A sum of squares for the transverse-field Ising model on a triangle with three tails

Each site has a spin ½ with Pauli matrices X, Y, Z, and a string is a product of these. Enclose the lowest eigenvalue E₀ of
  (a) H = Z₁Z₂ + Z₁Z₃ + 2Z₁Z₄ + Z₂Z₃ + 2Z₂Z₅ + 2Z₃Z₆ − X₁ − X₂ − X₃ − 2X₄ − 2X₅ − 2X₆
  (b) H = Z₁Z₂ + Z₁Z₃ + Z₁Z₄ + Z₂Z₃ + Z₂Z₅ + Z₃Z₆ − X₁ − X₂ − X₃ − X₄ − X₅ − X₆

Bounds are rounded outwards (lower ones down, upper ones up). Unless stated otherwise, percentages come from the rounded numbers as printed.

(a) Giving each term its own lowest eigenvalue, E₀ ≥ −18. The aim is to write the energy as a constant plus squares A†A, whose means cannot be negative. H is unchanged by the site permutations (1 2 3)(4 5 6) and (1 2)(4 5). Average the ground state over the group that these generate, and write ≃ between operators that then have equal means. Then H ≃ 3Z₁Z₂ + 6Z₁Z₄ − 3X₁ − 6X₄. In A†A, two strings with real coefficients leave a cross term only if they commute, and a relative factor i reverses that. Take
  A₁ = 7 + 3Z₁Z₂ + Z₁Z₃ + Z₂Z₃ − 6X₁ + 2iY₁Z₃ + 2iZ₁Y₄
    A₁†A₁ = 104 + 44Z₁Z₂ + 44Z₁Z₃ + 20Z₂Z₃ − 80X₁ − 24Y₁Y₄ ≃ 104 + 108Z₁Z₂ − 80X₁ − 24Y₁Y₄
  A₂ = 6Z₁ + 9Z₄ − iY₁ − 6iY₄
    A₂†A₂ = 154 + 108Z₁Z₄ − 12X₁ − 108X₄ + 12Y₁Y₄
Let W = A₁†A₁ + 2A₂†A₂, and compare it with the energy term by term:
operator | coefficient in W | in 36H
Z₁Z₂ | 108 | 108
Z₁Z₄ | 2·108 = 216 | 216
X₁ | −80 + 2·(−12) = −104 | −108
X₄ | 2·(−108) = −216 | −216
Y₁Y₄ | −24 + 2·12 = 0 | 0
1 | 104 + 2·154 = 412 | 0
So 36H ≃ W − 412 − 4X₁. As ⟨W⟩ ≥ 0 and no string's mean exceeds 1 in size, E₀ ≥ (−412 − 4)/36 = −104/9 ≥ −11.5556.

For an upper bound, start from the state with X₁ = X₂ = X₃ = X₄ = X₅ = X₆ = 1. With c = cos θ and s = sin θ, U = exp(iθG/2) has U†PU = cP + i·sPG if P anticommutes with G. Apply U in turn for
  G = Z₂Y₅, c₁ = 4/5, s₁ = −3/5
  G = Z₃Y₆, c₂ = 4/5, s₂ = −3/5
  G = Z₁Y₄, c₃ = 4/5, s₃ = −3/5
  G = Y₁Z₃, c₄ = 24/25, s₄ = −7/25
Only products of the fixed strings have nonzero means in the starting state, so ⟨Z₁Z₂⟩ = ⟨Z₂Z₃⟩ = 0, ⟨Z₁Z₃⟩ = c₃s₄ = −28/125, ⟨Z₁Z₄⟩ = s₃c₄ = −72/125, ⟨Z₂Z₅⟩ = s₁ = −3/5, ⟨Z₃Z₆⟩ = s₂ = −3/5, ⟨X₁⟩ = c₃c₄ = 96/125, ⟨X₂⟩ = ⟨X₅⟩ = c₁ = 4/5, ⟨X₃⟩ = c₂c₄ = 96/125, ⟨X₄⟩ = c₃ = 4/5, ⟨X₆⟩ = c₂ = 4/5. This gives ⟨H⟩ = −28/125 + 2·(−72/125) + 2·(−3/5) + 2·(−3/5) − 96/125 − 4/5 − 96/125 − 2·(4/5) − 2·(4/5) − 2·(4/5) = −10.912.

Hence −11.5556 ≤ E₀ ≤ −10.912, a gap of 5.9% of the trial energy's depth below the spectrum's mean (at 0). Numerically (uncertified) E₀ ≈ −11.3558, so the upper bound has 69% of the slack. Of the unrounded lower bound's slack in the ground state, in shares rounded to add up, the squares in turn hold 64%, 21%, and the leftover terms 15%.

(b) Term by term, E₀ ≥ −12. Average as before. Then H ≃ 3Z₁Z₂ + 3Z₁Z₄ − 3X₁ − 3X₄. Take
  A₁ = 7 + 3Z₁Z₂ + Z₁Z₃ + Z₂Z₃ − 6X₁ + 2iY₁Z₃ + 2iZ₁Y₄
    A₁†A₁ = 104 + 44Z₁Z₂ + 44Z₁Z₃ + 20Z₂Z₃ − 80X₁ − 24Y₁Y₄ ≃ 104 + 108Z₁Z₂ − 80X₁ − 24Y₁Y₄
  A₂ = 6Z₂ + 9Z₅ − 2iY₂ − 6iY₅
    A₂†A₂ = 157 + 108Z₂Z₅ − 24X₂ − 108X₅ + 24Y₂Y₅ ≃ 157 + 108Z₁Z₄ − 24X₁ − 108X₄ + 24Y₁Y₄
Let W = A₁†A₁ + A₂†A₂:
operator | in W | in 36H
Z₁Z₂ | 108 | 108
Z₁Z₄ | 108 | 108
X₁ | −80 − 24 = −104 | −108
X₄ | −108 | −108
Y₁Y₄ | −24 + 24 = 0 | 0
1 | 104 + 157 = 261 | 0
So 36H ≃ W − 261 − 4X₁. Thus E₀ ≥ (−261 − 4)/36 = −265/36 ≥ −7.3612.

For an upper bound, start from the state with X₁ = X₂ = X₃ = X₄ = X₅ = X₆ = 1. Apply U in turn for
  G = Z₂Y₃, c₁ = 15/17, s₁ = −8/17
  G = Z₃Y₆, c₂ = 15/17, s₂ = −8/17
  G = Z₂Y₅, c₃ = 15/17, s₃ = −8/17
  G = Z₁Y₄, c₄ = 15/17, s₄ = −8/17
Then ⟨Z₁Z₂⟩ = ⟨Z₁Z₃⟩ = 0, ⟨Z₁Z₄⟩ = s₄ = −8/17, ⟨Z₂Z₃⟩ = s₁ = −8/17, ⟨Z₂Z₅⟩ = s₃ = −8/17, ⟨Z₃Z₆⟩ = s₂ = −8/17, ⟨X₁⟩ = ⟨X₄⟩ = c₄ = 15/17, ⟨X₂⟩ = c₁c₃ = 225/289, ⟨X₃⟩ = c₁c₂ = 225/289, ⟨X₅⟩ = c₃ = 15/17, ⟨X₆⟩ = c₂ = 15/17. This gives ⟨H⟩ = −8/17 − 8/17 − 8/17 − 8/17 − 15/17 − 225/289 − 225/289 − 15/17 − 15/17 − 15/17 = −2014/289 ≤ −6.9688.

Hence −7.3612 ≤ E₀ ≤ −6.9688, a gap of 5.6% of the trial energy's depth below the spectrum's mean (at 0). Numerically E₀ ≈ −7.2268, so the upper bound has 66% of the slack. The squares hold 57%, 26%, and the leftover terms 17%.